Moment hierarchy for the spin-1/2 XY model on the J₁–J₂ kagome lattice, J = (1, 1)

Spins 1/2 with Pauli matrices X, Y, Z sit on the infinite J₁–J₂ kagome lattice. Its 2D cell has three sites (A1 to A3), and A2(1,−1) is A2 shifted by (1,−1) cells. Each cell's twelve bonds form two symmetry classes:
class 1, J₁ = 1: A1–A2, A1–A2(1,−1), A1–A3, A1–A3(0,−1), A2–A3, A2–A3(−1,0) (first neighbours, making a connected net)
class 2, J₂ = 1: A1–A2(1,0), A1–A2(0,−1), A1–A3(−1,0), A1–A3(1,−1), A2–A3(0,−1), A2–A3(−1,1) (second neighbours, making separate nets)
H = Σ J (XᵢXⱼ + YᵢYⱼ) counts each bond once. Bound the ground-state energy per site, e.

Bounds and proved ranges are rounded outwards (lower ends down, upper ends up). Gaps and percentages come from the printed numbers.

Let t₁, t₂ be the means of ⟨XX + YY⟩ over each class. Then e = 2t₁ + 2t₂. Averaged over spin rotations about z, a bond has ⟨XX⟩ = ⟨YY⟩ = t/2. Squares give a first bound. Products are symmetrized, so that anticommuting strings cancel, and a string outside H is bounded by ±1.
Call A1 site 0 and A2, A3, A3(0,−1), A2(1,−1), A2(1,0), A2(0,−1), A3(−1,0), A3(1,−1) sites 1 to 8, with T₁ = X₀X₁+X₀X₂+X₀X₃+X₀X₄+Y₀Y₁+Y₀Y₂+Y₀Y₃+Y₀Y₄ and T₂ = X₀X₅+X₀X₆+X₀X₇+X₀X₈+Y₀Y₅+Y₀Y₆+Y₀Y₇+Y₀Y₈. For V = 8.5 + T₁ + 0.9 T₂,
  0 ≤ V² = 72.25 + 17T₁ + 15.3 T₂ + T₁² + 1.8 T₁T₂ + 0.81 T₂².
On average T₁ = 4t₁, T₂ = 4t₂, T₁² ≤ 24 + 4t₁ + 4t₂, T₁T₂ ≤ 24 + 4t₁ and T₂² ≤ 32 + 4t₂, so 79.2 t₁ + 68.44 t₂ ≥ −165.37.
Multiplying by 0.02525 gives e ≥ −4.1756 + R, with the remainder R = 0.0002 t₁ + 0.27189 t₂. Since t₁ ≥ −2 and t₂ ≥ −2, R ≥ −0.54418. So e ≥ −4.7198.

Any state bounds e from above. These repeat a unit along the given cell vectors, perhaps with commuting or disjoint gates on top, so that interval arithmetic can evaluate them on the infinite lattice.
optimized unit | repeated by | e ≤
three unentangled spins | (1,0) (0,1) | −2 + 10⁻⁶
three spins with 12 commuting gates exp(−iθSᶻSᶻ), one a bond, in local axes | (1,0) (0,1) | −2.0853
one 15-site cluster | (2,−3) (1,1) | −2.0601
one 15-site cluster joined by three 4-site and one 3-site gate | (2,−3) (1,1) | −2.0858

The matrix ⟨P†Q⟩ over any list of operators is positive semidefinite in every state. A ground state averaged over symmetries keeps its energy, so entries can be equated under translations and 12 point operations, and many vanish or coincide by spin symmetries and time reversal. Optimizing over the remaining entries, or moments, is a semidefinite program, whose dual certificate is verified in interval arithmetic. The list is centred on A1, with 1 included, and reach is the sum of an operator's sites' distances from the centre, in bonds. For example, with A1, A2, A2(1,0), A3 as sites 0 to 3, the matrix's real part includes
P \ Q | X₀ | X₁ | X₂ | iZ₀Y₂ | iZ₀Y₃
X₀ | 1 | (1/2)t₁ | (1/2)t₂ | (1/2)t₂ | (1/2)t₁
X₁ | (1/2)t₁ | 1 | ⟨X₁X₂⟩ | 0 | 0
X₂ | (1/2)t₂ | ⟨X₁X₂⟩ | 1 | −⟨Z₀Z₂⟩ | 0
iZ₀Y₂ | (1/2)t₂ | 0 | −⟨Z₀Z₂⟩ | 1 | (1/2)t₁
iZ₀Y₃ | (1/2)t₁ | 0 | 0 | (1/2)t₁ | 1

rung | operators added (how many) | moments | e ≥ | relative gap to −2.0858 | uncertified t₁, t₂ | seconds
1 | X, Y, Z to reach 1 (27); H's own bond strings to reach 1 (16) | 14 | −3.1232 | 50% | −0.78, −0.78 | <0.1
2 | X, Y, Z to reach 4 (351); H's own bond strings to reach 2 (36) | 214 | −2.6667 | 28% | −0.67, −0.67 | 0.2
3 | other Pauli strings on bonds to reach 1 (56) | 229 | −2.3464 | 12% | −0.58, −0.59 | 0.4
4 | products of spins two steps apart to reach 2 (360) | 1383 | −2.3029 | 10% | −0.57, −0.58 | 2
5 | X, Y, Z to reach 6 (771); H's own bond strings to reach 4 (180); other Pauli strings on bonds to reach 4 (630) | 5861 | −2.2734 | 9.0% | −0.57, −0.57 | 70

Starting from rung 4's −2.3029, each group of operators is either dropped or extended by one shell, and the extensions' gains were used to choose rung 5:
operators | e ≥ if dropped | next reach (how many) | moments | e ≥ if extended
X, Y, Z | −2.3329 | 5 (537) | 1471 | −2.2996
H's own bond strings | −2.3335 | 3 (108) | 1825 | −2.2960
other Pauli strings on bonds | −2.3594 | 2 (126) | 1545 | −2.2801
products of spins two steps apart | −2.3464 | not run | – | –
Dropping other Pauli strings on bonds costs most, 0.0565 or 26% of that rung's gap. Of the extensions that were run, that of other Pauli strings on bonds gains most, 0.0228 or 11% of that rung's gap.

Rung 5 raises the −4.7198 worked out above to −2.2734, with a separate certificate that isn't printed. So −2.2734 ≤ e ≤ −2.0858, which is 0.0858 to 0.2734 below the unentangled state's −2. Diagonalizing 12 sites with periods (2,0) (0,2) gives an uncertified −2.2106. Minimizing and maximizing a mean under rung 4 and e ≤ −2.0858 bounds it too.
symmetry-averaged mean | rung 5, uncertified | best trial state | proved range
t₁ | −0.566 | −0.528 | −0.634 to −0.399
t₂ | −0.571 | −0.515 | −0.644 to −0.409
XX on A1–A1(1,0) (2 steps) | 0.413 | not run | 0.236 to 0.600
XX on A1–A1(0,1) (2 steps) | 0.389 | not run | 0.121 to 0.551
XX on A1–A1(1,−2) (3 steps) | 0.320 | not run | −0.426 to 0.657
XX on A1–A2(2,0) (3 steps) | −0.190 | not run | −0.317 to 0.041
XX on A1–A3(0,2) (4 steps) | −0.150 | not run | not run

At other values of J₂, rung 4 and a state with commuting gates, its repeating unit and angles chosen afresh for each row, give these bounds, beside the rung's uncertified means:
J₂ | e ≥ | e ≤ | relative gap | t₁ | t₂ | XX on A1–A1(1,0)
0.25 | −1.4736 | −1.3298 | 11% | −0.62 | −0.45 | 0.38
0.5 | −1.7337 | −1.5754 | 10% | −0.59 | −0.55 | 0.43
0.75 | −2.0157 | −1.8280 | 10% | −0.58 | −0.57 | 0.43
1.25 | −2.5925 | −2.3459 | 11% | −0.57 | −0.58 | 0.43
1.5 | −2.8844 | −2.6089 | 11% | −0.56 | −0.59 | 0.43
2 | −3.4752 | −3.1398 | 11% | −0.55 | −0.60 | 0.43